Gap of a frustration-free condensate with 4 modes

N bosons with annihilators a, b, c, d have the Hamiltonian H/N, where H = 2B₁†B₁ + B₂†B₂ + 2B₃†B₃ + B₄†B₄ + B₅†B₅ + B₆†B₆ and
B₁ = a² − 2ab
B₂ = ab − bc
B₃ = 2ab − c²
B₄ = ad − 2bd
B₅ = ad − cd
B₆ = 2b² − bc
Bound the least nonzero level Δ as N → ∞.

All bounds are rounded outwards (lower ones down, upper ones up). The percentage width comes from the printed bounds.

H is a sum of positive terms hᵢⱼ, one for each pair of particles. On monomials in the creation operators it acts by differentiation, and is an integer matrix. It conserves n(d). Two particles: H = [[4,−4,0,0,0], [−8,17,0,−1,−8], [0,0,8,−2,0], [0,−1,−4,2,0], [0,−4,0,0,4]] on a²,ab,b²,bc,c²; H = [[2,−2,−1], [−2,4,0], [−1,0,1]] on ad,bd,cd; and H = 0 on any other pair. So a pair term has norm at most 20.853.

Upper bounds. A condensate φ on which every B vanishes has zero energy. Move one boson to an eigenvector of the weighted sum of ∇B∇Bᵀ/|φ|². That state is an eigenstate of H/N up to an error of order 1/√N, so each nonzero eigenvalue x is at least Δ. A search for condensates with low x gave these examples. By amplitudes a:b:c:d,
0:0:0:1 has [[2,−2,−1,0], [−2,4,0,0], [−1,0,1,0], [0,0,0,0]], x²(x² − 7x + 9) = 0, so Δ ≤ (7 − √13)/2 ≤ 1.69723.
2:1:2:0 has [[17,0,−17,0], [0,68,−34,0], [−17,−34,34,0], [0,0,0,0]]/9, x²(9x² − 119x + 289) = 0, so Δ ≤ 3.206.
2:1:2:6 has [[89,−72,−53,0], [−72,212,−34,0], [−53,−34,70,0], [0,0,0,0]]/45, x²(225x² − 1855x + 3421) = 0, so Δ ≤ 2.785.
2:1:2:1 has [[19,−2,−18,0], [−2,72,−34,0], [−18,−34,35,0], [0,0,0,0]]/10, x²(10x − 33)(10x − 93) = 0, so Δ ≤ 33/10.
2:1:2:2 has [[25,−8,−21,0], [−8,84,−34,0], [−21,−34,38,0], [0,0,0,0]]/13, x²(169x² − 1911x + 4581) = 0, so Δ ≤ 3.450.

Lower bounds. H² sums products of pair terms that coincide (≥ 0), share one particle (T) or are disjoint (R ≥ 0). If T + tR ≥ κH for n particles and some fixed t, averaging over the n-subsets of N particles gives T + tR(n − 3)/(N − 3) ≥ κH(N − 2)/(n − 2). For large N the left side is at most H², so Δ ≥ κ/(n − 2). For n = 3, κ is the least generalized eigenvalue away from the zero mode. On the classes of connected states on which H acts:
a³,a²b,a²c,ab²,abc,ac²,b³,b²c,bc²,c³: H = [[12,−8,0,0,0,0,0,0,0,0], [−24,38,0,−8,−1,−8,0,0,0,0], [0,0,4,0,−4,0,0,0,0,0], [0,−8,0,42,−2,0,0,−2,−8,0], [0,−2,−8,−4,19,0,0,0,−2,−24], [0,−8,0,0,0,4,0,0,0,0], [0,0,0,0,0,0,24,−4,0,0], [0,0,0,−2,0,0,−12,12,−4,0], [0,0,0,−8,−1,0,0,−4,8,0], [0,0,0,0,−4,0,0,0,0,12]], T = [[192,−232,0,64,4,32,0,0,0,0], [−696,1010,8,−472,−22,−168,0,8,34,24], [0,8,0,16,−8,0,0,0,0,0], [192,−472,16,1124,−86,64,12,−38,−220,48], [24,−44,−16,−172,134,8,0,12,16,−240], [96,−168,0,64,4,32,0,0,0,0], [0,0,0,4,0,0,408,−104,16,0], [0,8,0,−38,6,0,−312,114,−32,0], [0,34,0,−220,8,0,48,−32,72,0], [0,8,0,16,−40,0,0,0,0,96]], κ = −4.817
a²d,abd,acd,b²d,bcd,c²d: H = [[8,−6,−1,0,0,0], [−12,23,0,−4,−2,−8], [−2,0,3,0,−2,−2], [0,−2,0,16,−2,0], [0,−2,−2,−4,7,0], [0,−4,−1,0,0,6]], T = [[72,−90,−8,24,10,18], [−180,262,22,−128,−30,−64], [−16,22,6,8,−8,−12], [24,−64,4,160,−24,16], [20,−30,−8,−48,30,8], [18,−32,−6,16,4,18]], 281κ⁵ − 7777κ⁴ + 67553κ³ − 211102κ² + 229284κ − 33928 = 0, κ = 0.1745
ad²,bd²,cd²: H = [[4,−4,−2], [−4,8,0], [−2,0,2]], T = [[18,−24,−6], [−24,40,4], [−6,4,4]], κ² − 7κ + 9 = 0, κ = (7 − √13)/2
That proves nothing.
For n = 4, t = 1, κ is the least generalized eigenvalue away from the zero mode. On the classes of connected states on which H acts:
the 15 states connected to a⁴: κ = −4.208
the 10 states connected to a³d: κ = 4.097
a²d²,abd²,acd²,b²d²,bcd²,c²d²: H = [[12,−8,−2,0,0,0], [−16,29,0,−8,−3,−8], [−4,0,6,0,−4,−4], [0,−4,0,24,−2,0], [0,−3,−4,−4,12,0], [0,−4,−2,0,0,8]], T + R = [[196,−220,−30,64,28,40], [−440,630,56,−368,−82,−128], [−60,56,46,16,−48,−44], [64,−184,8,464,−44,32], [56,−82,−48,−88,120,24], [40,−64,−22,32,12,48]], κ = 2.901
ad³,bd³,cd³: H = [[6,−6,−3], [−6,12,0], [−3,0,3]], T + R = [[54,−72,−18], [−72,120,12], [−18,12,12]], κ² − 14κ + 36 = 0, κ = 7 − √13
That proves nothing.

Lower bounds on Δ as n grows. Knabe's version uses only the n-particle gap ε and the pair term's norm, and the other columns are κ/(n − 2):
n | largest matrix | gap ε of H ≥ | Knabe (ε − 20.853)/(n − 2) | t = 0 | t = 1 | t = 100 | seconds
3 | 10 | 0.9378 | none | fails (≈ −4.8) | fails (≈ −4.8) | fails (≈ −4.8) | 0.02
4 | 15 | 2.393 | none | fails (≈ −2.9) | fails (≈ −2.1) | 1.69722 | 0.02
5 | 21 | 4.329 | none | fails (≈ −1.9) | fails (≈ −0.83) | 1.69722 | 0.04
7 | 36 | 9.691 | none | fails (≈ −0.87) | 0.564 | 1.69722 | 0.07
10 | 66 | 15.27 | none | fails (≈ −0.22) | 1.69722 | 1.69722 | 0.1
15 | 136 | 23.76 | 0.223 | 0.228 | 1.69722 | 1.69722 | 0.3
25 | 351 | 40.73 | 0.864 | 0.560 | 1.69722 | 1.69722 | 3

So 1.69722 ≤ Δ ≤ 1.69723, a width of under 0.001% of the upper bound. A worst state (uncertified) at n = 25, t = 100 has mean composition 1:1:2:96%, against 0:0:0:100% for the best condensate above.